Lower bounds from spin-reflection positivity for a seven-site cluster with 10 bonds in the Hubbard model

The seven sites have one orbital each, and the 10 bonds are 1–2–3–4–5–6, 1–4, 1–6, 2–5, 3–7 and 5–7. The Hamiltonian is H = −t Σ hᵢⱼ + U Σ nᵢ↑nᵢ↓, where hᵢⱼ = Σσ (c†ᵢσ cⱼσ + h.c.) hops along a bond. Here t = 1 and U = 2, so energies are in units of t.

E(M) is the lowest energy of this finite lattice model with seven electrons and Sᶻ = M, that is, with total spin at least M. We certify these energies and the spin gap.

Bounds are rounded outwards (lower ones down, upper ones up), unless marked ≈. Differences and percentages come from the printed numbers, and errors marked < are rounded up.

Sites 2, 4, 6 and 7 form one sublattice, against three in the other, and we start from half the difference, M = 1/2. Exchange particles and holes for the down spins, with a sign on one sublattice. A state becomes a 35×35 matrix W, indexed by the occupations a of four up electrons and b of four down holes. H acts as L(W) = TW + WT + D∘W, where T is the spinless hopping, ∘ multiplies entries, and D(a, b) = 8 − 2a·b. The cross term is minus a Gram matrix.

Replacing a Hermitian W by |W| can't raise that term and changes no other, so some lowest state has W₀ ⪰ 0 (Lieb). If W ≻ 0 and L(W) ⪰ eW, then E(1/2) tr(W₀W) = tr(W₀L(W)) ≥ e tr(W₀W). This matrix form of Barta's bound needs only 35×35 factorizations for 1,225 amplitudes. The one-electron levels are ±2.962, ±1, ±0.477 and 0. W = 1 has L(W) = 2T, so the lowest four give e ≈ 2×(−4.439) = −8.878. The best determinant found gives −5.78982 and a converged Lanczos vector −6.16266. Errors below are measured from the latter, as shares of the correlation energy between the two, 0.37284.

The matrix exp(−βT) is a projected spin-density-wave state, and multiplying its entries by exp(−gD), a Gutzwiller factor, keeps it positive. With tr W² = 1 and δ = 10⁻⁷ added to the diagonal, the largest e and the Rayleigh quotient bracket E(1/2) (a dash is below −100):

β | g = 0 | g = 0.05 | g = 0.1 | g = 0.2 | g = 0.3
0.3 | [−7.3, −4.6] | [−7.4, −4.3] | [−7.5, −4.1] | [−7.6, −3.6] | [−7.8, −3.1]
0.5 | [−7.5, −5.47] | [−6.83, −5.36] | [−6.92, −5.19] | [−7.13, −4.7] | [−7.4, −4.2]
0.7 | [−29, −5.73] | [−8.2, −5.71] | [−6.63, −5.64] | [−6.85, −5.33] | [−7.08, −4.8]
1.5 | [–, −5.81] | [−24, −5.95] | [−9.7, −6.02] | [−6.65, −5.98] | [−6.77, −5.70]
3 | [–, −5.71] | [−38, −5.89] | [−17, −6.01] | [−9.5, −6.077] | [−8.5, −5.90]
10 | [–, −5.63] | [−63, −5.82] | [−55, −5.95] | [−42, −6.04] | [−53, −5.91]

The best lower bound here, at β = 0.7 and g = 0.1, errs by 125%, and the best upper bound, at β = 3 and g = 0.2, by 23%. The latter state's own lower bound is worse than that of W = 1. Lanczos vectors grown from W = 1 needn't be positive, so δ is tuned for their lower bounds.

steps | least eigenvalue of W | δ | E(1/2) ≥ | error | E(1/2) ≤ | error
4 | −0.02 | 0.1 | −6.85 | 184% | −5.634 | 142%
8 | −0.003 | 0.1 | −6.52 | 96% | −6.108 | 15%
12 | 6×10⁻⁴ | 0.01 | −6.69 | 141% | −6.1592 | 0.93%
16 | 0.002 | 0.003 | −6.242 | 21% | −6.16239 | 0.072%
24 | 0.001 | 10⁻⁴ | −6.1641 | 0.39% | −6.16266 | <0.003%

After 53 Lanczos steps, W's eigenvalues begin 0.925, 0.248, 0.172, 0.161 and 0.092. With δ = 10⁻⁷ it proves −6.16267 ≤ E(1/2) ≤ −6.16266, in 0.01 s. Other sectors go the same way.

M | size of W | free electrons | E(M) ≥ | E(M) ≤ | E(M) − E(M − 1)
1/2 | 35 | −8.878 | −6.1627 | −6.1626 | –
3/2 | 21 | −7.924 | −5.5742 | −5.5741 | [0.5884, 0.5886]
5/2 | 7 | −5.924 | −4.3453 | −4.3452 | [1.2288, 1.2290]
7/2 | 1 | 0.000 | 0.0000 | 0.0000 | [4.3452, 4.3453]

So the ground state is a doublet, and the lowest state of higher spin is 0.5884 to 0.5886 above it, against 0.954 for free electrons.